Ground-state positivity for a compass model on two tetrahedra that share an edge

Each site has a spin ½ with Pauli matrices X, Y, Z, and a string is a product of these. Without a trial state, bound ⟨O⟩ from below in every ground state, for
  H = −2X₁X₂ − Z₁Z₃ − Y₁Y₄ − Z₂Z₃ − Y₂Y₄ − 2X₃X₄ − X₃X₅ − Y₃Y₆ − Z₄Z₅ − Z₄Z₆ − 2X₅X₆
    O = X₅X₆

Lower bounds are rounded down. Percentages come from the rounded numbers as printed.

No operator A can lower a ground state's energy E₀, so ⟨A†[H, A]⟩ = ⟨A†(H − E₀)A⟩ ≥ 0. Write Re for the Hermitian part. Squares have nonnegative means in any state. Take
  A₁ = 4Y₆ + 3iX₅Z₆
    [H, A₁] = 6Y₃X₅X₆ + 6Z₄Y₅Z₆ + 8iZ₄X₆ − 16iX₅Z₆ − 12Y₆
    Re(A₁†[H, A₁]) = −96 + 18Y₃Y₆ + 18Z₄Z₅ + 32Z₄Z₆ + 100X₅X₆
  A₂ = 3Z₆ − 2iX₅Y₆
    [H, A₂] = −6iY₃X₆ − 4Z₄Y₅Y₆ + 4Z₄X₅X₆ + 12iX₅Y₆ − 8Z₆
    Re(A₂†[H, A₂]) = −48 + 18Y₃Y₆ + 8Z₄Z₅ + 8Z₄Z₆ + 52X₅X₆
  A₃ = 4 − 9X₅X₆ + 6iY₃X₅Z₆ − 6iZ₄X₅Y₆
    A₃†A₃ = 169 − 72X₅X₆ − 108Y₃Y₆ − 108Z₄Z₆
Let W = 5Re(A₁†[H, A₁]) + 7Re(A₂†[H, A₂]) + 2A₃†A₃, and compare it with O term by term:
operator | coefficient in W | in 720·O
X₅X₆ | 5·100 + 7·52 + 2·(−72) = 720 | 720
Y₃Y₆ | 5·18 + 7·18 + 2·(−108) = 0 | 0
Z₄Z₅ | 5·18 + 7·8 = 146 | 0
Z₄Z₆ | 5·32 + 7·8 + 2·(−108) = 0 | 0
1 | 5·(−96) + 7·(−48) + 2·169 = −478 | 0
So 720·O = W + 478 − 146Z₄Z₅. As ⟨W⟩ ≥ 0 and no string's mean exceeds 1 in size, ⟨O⟩ ≥ (478 − 146)/720 = 83/180 ≥ 0.4611.

Numerically (uncertified) the mean is 0.911, of which the bound proves 51%.